Ising model on the square-hexagon-dodecagon lattice, with J₁, J₁′, J₂, J₄, J₅ and h

The infinite square-hexagon-dodecagon lattice has sites (1,−4), (3,−4), (4,−3), (4,−1), (−4,1), (3,1), (4,2), (−4,3), (1,3), (−3,4), (−1,4), (2,4), repeated with periods (5,5) and (−5,10), with metric R² = x² + xy + y². Each site has a spin σ = ±1, and H = Σ J σᵢσⱼ − Σ h σᵢ, counting each pair once, with couplings labelled by symmetry class.

class | R² | example | pairs per site
1 | 3 | (3,1) to (4,2) | 1/2
1′ | 3 | (4,−1) to (3,1) | 1/2
2 | 4 | (3,1) to (1,3) | 1/2
4 | 9 | (3,1) to (6,1) | 1
5 | 12 | (7,−1) to (3,1) | 1/2

Bound the ground-state energy per site, E₀, for (J₁, J₁′, J₂, J₄, J₅, h) = (3, 2, −1, 1, −1, 4), (4, 2, 4, 2, −3, 3), (8, −6, 1, 4, −3, 12) and (3, −1, −1, 1, 1, 4).

With spatial averages M = ⟨σ⟩ and C = ⟨σᵢσⱼ⟩, the energy per site is E = (1/2)J₁C₁ + (1/2)J₁′C₁′ + (1/2)J₂C₂ + J₄C₄ + (1/2)J₅C₅ − hM. An inequality that holds in every state of a small cluster can be averaged over all the cluster's symmetry images. That makes it a linear constraint on these moments in any configuration, periodic or not. Below, a, b, c, … are the values on a cluster's sites, in order, and brackets give the classes of their pairs. Each step adds a constraint that the last optimum violates, and minimizes E again. The steps were picked from a wider search, with the final certificate known.

For (3, 2, −1, 1, −1, 4), E = −4M + (3/2)C₁ + C₁′ − (1/2)C₂ + C₄ − (1/2)C₅. Term by term, E ≥ −17/2 at the moments (M, C₁, C₁′, C₂, C₄, C₅) = (1, −1, −1, 1, −1, 1).
On the pair a (3,1), b (4,2) [in class 1], L₁ = ⟨(1−a)(1−b)⟩ = 1 − 2M + C₁ ≥ 0. It was −2 at the last optimum; now linear programming gives E ≥ −11/2 at (1, 1, −1, 1, −1, 1).
On (3,1), (6,1) [in class 4], L₂ = ⟨(1−a)(1−b)⟩ = 1 − 2M + C₄ ≥ 0. It was −2; now E ≥ −9/2 at (0, −1, −1, 1, −1, 1).
On the triangle a (4,−1), b (3,1), c (4,2) [bc in class 1; ab in 1′; ac in 4], ⟨(a+b+c)²⟩ = 3 + 2C₁ + 2C₁′ + 2C₄ ≥ 1, as the sum is odd, so L₃ = 1 + C₁ + C₁′ + C₄ ≥ 0. It was −2; now E ≥ −4 at (1/2, 0, −1, 1, 0, 1).
On (4,−1), (3,1) [in class 1′], L₄ = ⟨(1−a)(1−b)⟩ = 1 − 2M + C₁′ ≥ 0. It was −1; now E ≥ −7/2 at (1/3, −1/3, −1/3, 1, −1/3, 1).
The certificate is E + 7/2 = L₁ + (1/2)L₂ + (1/2)L₃ + (1/2)L₄ + (1/2)(1 − C₂) + (1/2)(1 − C₅), in which no term is negative. From above, a search of periodic cells suggests σ = −1 only at (−1,−6), (7,−6), (1,−4), (3,−4), (−6,−1), (7,−1), (−4,1), (3,1), (−4,3), (1,3), (−6,7), (−1,7), with periods (15,0), (0,15) (36-site cell). Per cell 12 of 18, 12 of 18, 0 of 18, 24 of 36 and 0 of 18 pairs are antiparallel, which matches the optimum, so E₀ = −7/2.
Relative to the ordering energy (a uniformly random configuration’s energy minus this one’s), 7/2, the gap went 143%, 57%, 29%, 14%, 0, and dropping one constraint reopens it to 29% (L₁), 14% (L₂), 29% (L₃) or 14% (L₄). For general couplings the multipliers are (2J₁ − J₁′ − 2J₄ + h)/6 on L₁, (4J₄ + h − J₁ − J₁′)/6 on L₂, (J₁ + J₁′ + 2J₄ − h)/6 on L₃, (2J₁′ + h − J₁ − 2J₄)/6 on L₄, −J₂/2 on (1 − C₂) and −J₅/2 on (1 − C₅). Varying h alone, the proof holds for 1 ≤ h ≤ 7. Above 7 the structure is beaten by σ = +1 everywhere, with moments (1, 1, 1, 1, 1, 1).

For (4, 2, 4, 2, −3, 3), E = −3M + 2C₁ + C₁′ + 2C₂ + 2C₄ − (3/2)C₅. With L₁ to L₄, E ≥ −13/2 at (0, −1, 1, −1, −1, 1).
On (6,−2), (3,1), (6,1) [all pairs in class 4], (a+b+c)² ≥ 1 gives L₅ = 1 + 3C₄ ≥ 0. It was −2; now E ≥ −37/6 at (1/3, −1/3, −1/3, −1, −1/3, 1).
On (3,1), (1,3) [in class 2], L₆ = ⟨(1−a)(1−b)⟩ = 1 − 2M + C₂ ≥ 0. It was −2/3; now E ≥ −35/6 at (0, −1, 1/3, −1, −1/3, 1).
On (7,−1), (3,1), (4,2) [bc in 1; ac in 4; ab in 5], (b+c−a)² ≥ 1 gives L₇ = 1 + C₁ − C₄ − C₅ ≥ 0. It was −2/3; now E ≥ −31/6 at (0, −1/3, −1/3, −1, −1/3, 1).
The certificate is E + 31/6 = L₃ + (2/3)L₅ + (3/2)L₆ + L₇ + (1/2)(1 + C₂) + (1/2)(1 − C₅). Take σ = −1 only where x − y ≡ 1, 2 mod 6 (24-site cell). Per cell 8 of 12, 8 of 12, 12 of 12, 16 of 24 and 0 of 12 pairs are antiparallel, which matches the optimum, so E₀ = −31/6.
Relative to the ordering energy, 31/6, the gap went 26%, 19%, 13%, 0, and dropping one constraint reopens it to 19% (L₃), 26% (L₅), 19% (L₆) or 13% (L₇). As C₁ = −1/3 + (1/3)L₅ + L₇ − (1 − C₅), any configuration within ε of E₀ has −1/3 − 2ε ≤ C₁ ≤ −1/3 + ε.

For (8, −6, 1, 4, −3, 12), E = −12M + 4C₁ − 3C₁′ + (1/2)C₂ + 4C₄ − (3/2)C₅. With L₁ to L₇, E ≥ −34/3 at (1/3, −1/3, 1, −1/3, −1/3, 1).
On (4,−1), (3,1), (6,1) [ab in 1′; bc in 4; ac in 5], (b+c−a)² ≥ 1 gives L₈ = 1 − C₁′ + C₄ − C₅ ≥ 0. It was −4/3; now E ≥ −28/3 at (1/3, −1/3, 1, −1/3, −1/3, −1/3).
The certificate is E + 28/3 = 4L₁ + (3/2)L₂ + (1/3)L₅ + (1/2)L₆ + (3/2)L₈ + (3/2)(1 − C₁′). Take σ = −1 only where x − y ≡ 7, 8 mod 15 (12-site cell). Per cell 4 of 6, 0 of 6, 4 of 6, 8 of 12 and 4 of 6 pairs are antiparallel, which matches the optimum, so E₀ = −28/3.
Relative to the ordering energy, 28/3, the gap went 21%, 0, and dropping one constraint reopens it to 39% (L₁), 21% (L₂), 7.1% (L₅), 3.6% (L₆) or 21% (L₈). For general couplings the multipliers are J₁/2 on L₁, (h − J₁ − J₂)/2 on L₂, (J₁ + J₂ + 2J₄ + J₅ − h)/6 on L₅, J₂/2 on L₆, −J₅/2 on L₈ and (J₅ − J₁′)/2 on (1 − C₁′). Varying h alone, the proof holds for 9 ≤ h ≤ 14. Above 14 the structure is beaten by σ = +1 everywhere, with moments (1, 1, 1, 1, 1, 1).

For (3, −1, −1, 1, 1, 4), E = −4M + (3/2)C₁ − (1/2)C₁′ − (1/2)C₂ + C₄ + (1/2)C₅. With L₁ to L₈, E ≥ −11/3 at (1/3, −1/3, 1, 1, −1/3, −1).
On (7,−1), (3,1) [in class 5], L₉ = ⟨(1−a)(1−b)⟩ = 1 − 2M + C₅ ≥ 0. It was −2/3; now E ≥ −10/3 at (1/3, −1/3, 1, 1, −1/3, −1/3).
The certificate is E + 10/3 = (3/2)L₁ + (1/3)L₅ + (1/2)L₉ + (1/2)(1 − C₁′) + (1/2)(1 − C₂). Take σ = −1 only at (1,−4), (3,−4), (−1,−3), (4,−3), (−3,−1), (4,−1), (−4,1), (3,1), (−4,3), (1,3), (−3,4), (−1,4), with periods (15,0), (0,15) (36-site cell). Per cell 12 of 18, 0 of 18, 0 of 18, 24 of 36 and 12 of 18 pairs are antiparallel, which matches the optimum, so E₀ = −10/3.
Relative to the ordering energy, 10/3, the gap went 10%, 0, and dropping one constraint reopens it to 35% (L₁), 20% (L₅) or 10% (L₉). The simpler choice of σ = −1 only where x − y ≡ 7, 8 mod 15 (12-site cell) has moments (1/3, −1/3, 1, −1/3, −1/3, −1/3), so the certificate's nonzero term is 1 − C₂ = 4/3, and it lies (1/2)·(4/3) = 2/3 above the lower bound.

The searches whose results were kept took 0.2 s.